Frustrating spins 1/2 on a tube of 3 stacked triangles

All 9 sites have spin s = 1/2. H = Σ J Sᵢ·Sⱼ over 15 bonds:
J = 1 on 1–2, 1–3, 4–5, 4–6, 7–8, 7–9
J = −1 on 2–5, 3–6, 5–8, 6–9
J = x on 1–4, 2–3, 4–7, 5–6, 8–9
As x rises from 0, bound the first point x* at which the ground state's total spin changes.

Bounds are rounded outwards (lower ones down, upper ones up), and the intercepts and slopes of the states' lines are rounded up. Percentages come from the printed bounds.

Write H = A + xB. For x ≤ 0, Lieb–Mattis applies to the sublattices {1,4,7} and {2,3,5,6,8,9}, of spins 3×1/2 = 3/2 and 6×1/2 = 3, so S = 3/2. Let E be the lowest energy with S = 3/2, and F that of the other 4 sectors. Certified diagonalization (<0.1 s) gives, at x = 0:
S | multiplets | energy ≥ | slope ⟨B⟩ ≤
1/2 | 42 | −3.163 | 0.816
3/2 | 48 | −3.650 | 1.036
5/2 | 27 | −2.403 | 1.149
7/2 | 8 | −1.001 | 1.251
9/2 | 1 | 0.499 | 1.251

Split B into solvable pieces, with S(…) summing spins:
  S₄·S(1,7) ≥ −(1/2)×(1 + 1) = −1
  S₂·S₃ ≥ −(1/2)×(1/2 + 1) = −0.75; likewise S₈·S₉
  S₅·S₆ ≥ −(1/2)×(1/2 + 1) = −0.75
So B ≥ −1 − 2×0.75 − 0.75 = −3.25. By Weyl, F ≥ −3.163 − 3.25x while E's state at x = 0 gives E ≤ −3.649 + 1.036x, so x* ≥ 0.486/4.286 ≥ 0.113.

E and F are concave, so they lie above their chords and below their states' lines ⟨A⟩ + x⟨B⟩. The spin holds while one of E's lines is under F's chords, and has changed once one of F's lines is under E's chords. A coarse scan first finds the spin changed at x = 1, so start there.
x = 1: E ≥ −3.202 with line −1.128 − 2.072x, and F ≥ −3.795 (S = 1/2) with line −0.987 − 2.807x.
  −3.649 + 1.036x minus F's chord is −0.486 at 0 and 1.182 at 1, so x* ≥ 1×0.486/1.668 ≥ 0.29.
  −0.987 − 2.807x minus E's chord is 2.663 at 0 and −0.592 at 1, so x* ≤ 1×2.663/3.255 ≤ 0.82.
x = 0.5: E ≥ −3.153 with line −3.623 + 0.941x, and F ≥ −2.871 (S = 1/2) with line −2.915 + 0.091x.
  [0, 0.5] is safe: at worst, at 0.5, −3.152 < −2.871.
  −3.623 + 0.941x minus F's chord is −0.2815 at 0.5 and 1.113 at 1, so x* ≥ 0.5 + 0.5×0.2815/1.3945 ≥ 0.60.
  −0.987 − 2.807x minus E's chord is 0.7625 at 0.5 and −0.592 at 1, so x* ≤ 0.5 + 0.5×0.7625/1.3545 ≤ 0.79.
x = 0.7: E ≥ −2.972 with line −3.575 + 0.864x, and F ≥ −3.124 (S = 1/2) with line −1.877 − 1.779x.
  −3.575 + 0.864x minus F's chord is −0.272 at 0.5 and 0.1538 at 0.7, so x* ≥ 0.5 + 0.2×0.272/0.4258 ≥ 0.627.
  −1.877 − 1.779x minus E's chord is 0.3865 at 0.5 and −0.1503 at 0.7, so x* ≤ 0.5 + 0.2×0.3865/0.5368 ≤ 0.645.
x = 0.64: E ≥ −3.0241 with line −3.5964 + 0.8944x, and F ≥ −3.0189 (S = 1/2) with line −1.9262 − 1.7071x.
  [0.5, 0.64] is safe: at worst, at 0.64, −3.023 < −3.019.
  −3.5964 + 0.8944x minus F's chord is −0.005084 at 0.64 and 0.15368 at 0.7, so x* ≥ 0.64 + 0.06×0.005084/0.158764 ≥ 0.6419.
  −1.9262 − 1.7071x minus E's chord is 0.005356 at 0.64 and −0.14917 at 0.7, so x* ≤ 0.64 + 0.06×0.005356/0.154526 ≤ 0.6421.

So 0.6419 ≤ x* ≤ 0.6421. The width is 0.031% of the lower end, and Weyl's bound reached 18% of that end. To first order in x, S = 1/2 would cross at (−3.163 + 3.65)/(1.036 − 0.816) ≈ 2.21. Classical spins start to cant near 0.500. Further diagonalization finds a ground state with S = 1/2 at x = 0.644, 1, 1.5, 2, 3, 5 and 10.